Vibrational levels v = 0 to 5 of ³⁹K²⁹Si

The ⁴Σ⁻ state of ³⁹K²⁹Si, not rotating and with electron spin ignored, is modelled in cm⁻¹ on the whole line by

H = −0.8774 d²/dx² + V, V = 12210y² − 300y³ + 500y⁴ + 1000y⁵ + 600y⁶, y = 1 − e⁻ˣ < 1.

Here x = 0.93(r − 3.074) for a bond length r in Å, and the reduced mass 16.618 u gives the kinetic coefficient K = 0.8774. V was fitted to CCSD(T)/def2-TZVPP energies from 2.72 to 3.66 Å (rms error 0.1 cm⁻¹ about its unrounded minimum) and made to keep a single well outside that range; the rounded numbers define H.

Enclose the eigenvalues E₀ < … < E₅. Could a single Morse curve have these 6 levels? All claims are about this model, not about experiment.

Bounds, including derived ones and any figure marked "at least", are rounded outwards (lower ones down, upper ones up). Unless stated otherwise, widths and differences come from the printed numbers.

A lower bound on E₅ from a trial function needs one on E₆ first. The Morse curve M = 12260(y − 0.0005)² − 3 lies under V, since V − M ≈ 2.997 + 12.26y − 50y² − 300y³ + 500y⁴ + 1000y⁵ + 600y⁶ is never negative for y ≤ 1 (Sturm's theorem). Its levels, 207.3275(v + ½) − 0.8774(v + ½)² − 3, are lower bounds by the min–max principle: E₀ ≥ 100.4, E₁ ≥ 306.0, E₂ ≥ 509.8, E₃ ≥ 711.8, E₄ ≥ 912.2, E₅ ≥ 1110.7 and E₆ ≥ 1307.5.

As trial functions take φ_v = exp(−(117.64 − v)x − 118.2e⁻ˣ) L_v^(235.28 − 2v)(236.4e⁻ˣ), with L a Laguerre polynomial. They are the eigenfunctions of a Morse curve close to 12258(y − 0.000508)², and their mean energies ε and variances σ² are rational. Kato's inequalities, ε − σ²/(β − ε) ≤ E_v ≤ ε + σ²/(ε − α) for E_(v−1) ≤ α < ε < β ≤ E_(v+1), pass each level's best bound so far to its neighbour. Going down, the first step is 1113.03849 − 1.635/(1307.5 − 1113.03849) for E₅. Going up from E₀ ≤ 103.3077, the first step is 308.60808 + 0.7348/205.30038 for E₁.

v | ε | σ² | lower | upper
0 | 103.30768 | 0.3996 | 103.3057 | 103.3077
1 | 308.60808 | 0.7348 | 308.6044 | 308.6117
2 | 512.21810 | 0.6866 | 512.2147 | 512.2215
3 | 714.15119 | 0.6837 | 714.1477 | 714.1546
4 | 914.42042 | 0.9594 | 914.4155 | 914.4253
5 | 1113.03849 | 1.635 | 1113.0300 | 1113.0468

Lehmann's method uses all functions at once: if (H − λ)(H − 1307.5) is negative on a j-dimensional space, at least j levels lie between λ and 1307.5, and as at most 6 lie below that, E_(6−j) > λ. Take exp(−(112.64 + k)x − 118.2e⁻ˣ) for k = 0, …, N − 1, which span φ₀ to φ₅ at N = 6. With Ritz values from above, the widths, in parts per million of the fundamental (205.3 cm⁻¹), are as follows. The first row is the table above, and the others are taken before rounding. Only the first row's time includes optimizing the exponents.

functions | E₀ | E₁ | E₂ | E₃ | E₄ | E₅ | time
one each | 9.7 | 36 | 33 | 34 | 48 | 82 | 600 ms
N = 6 | <0.001 | 0.028 | 0.80 | 3.1 | 8.2 | 34 | 7 ms
N = 10 | <0.001 | <0.001 | <0.001 | <0.001 | <0.001 | 1.7 | 10 ms
N = 14 | <0.001 | <0.001 | <0.001 | <0.001 | <0.001 | <0.001 | 10 ms

For v = 2, ε is provably below E_v (by 0.00031), so the mean alone would have been a false upper bound. The best of these enclosures for ³⁹K²⁹Si, rounded outwards, are:

v | E_v | E_v − 2E_(v−1) + E_(v−2)
0 | [103.30599, 103.30600] | –
1 | [308.60804, 308.60805] | –
2 | [512.21841, 512.21842] | [−1.69170, −1.69166]
3 | [714.15108, 714.15109] | [−1.67772, −1.67768]
4 | [914.41948, 914.41949] | [−1.66429, −1.66425]
5 | [1113.03649, 1113.03650] | [−1.65141, −1.65137]

A Morse spectrum has equal second differences, so these levels are not one. Extrapolating it from the lowest three gives 10E₂ − 15E₁ + 6E₀ for v = 5. That lies in [1112.89929, 1112.89960], and is too low by at least 0.13 cm⁻¹.

Gaps and ratios use the printed bounds unless stated. Intermediate decimals and uncertified values are each rounded from full precision.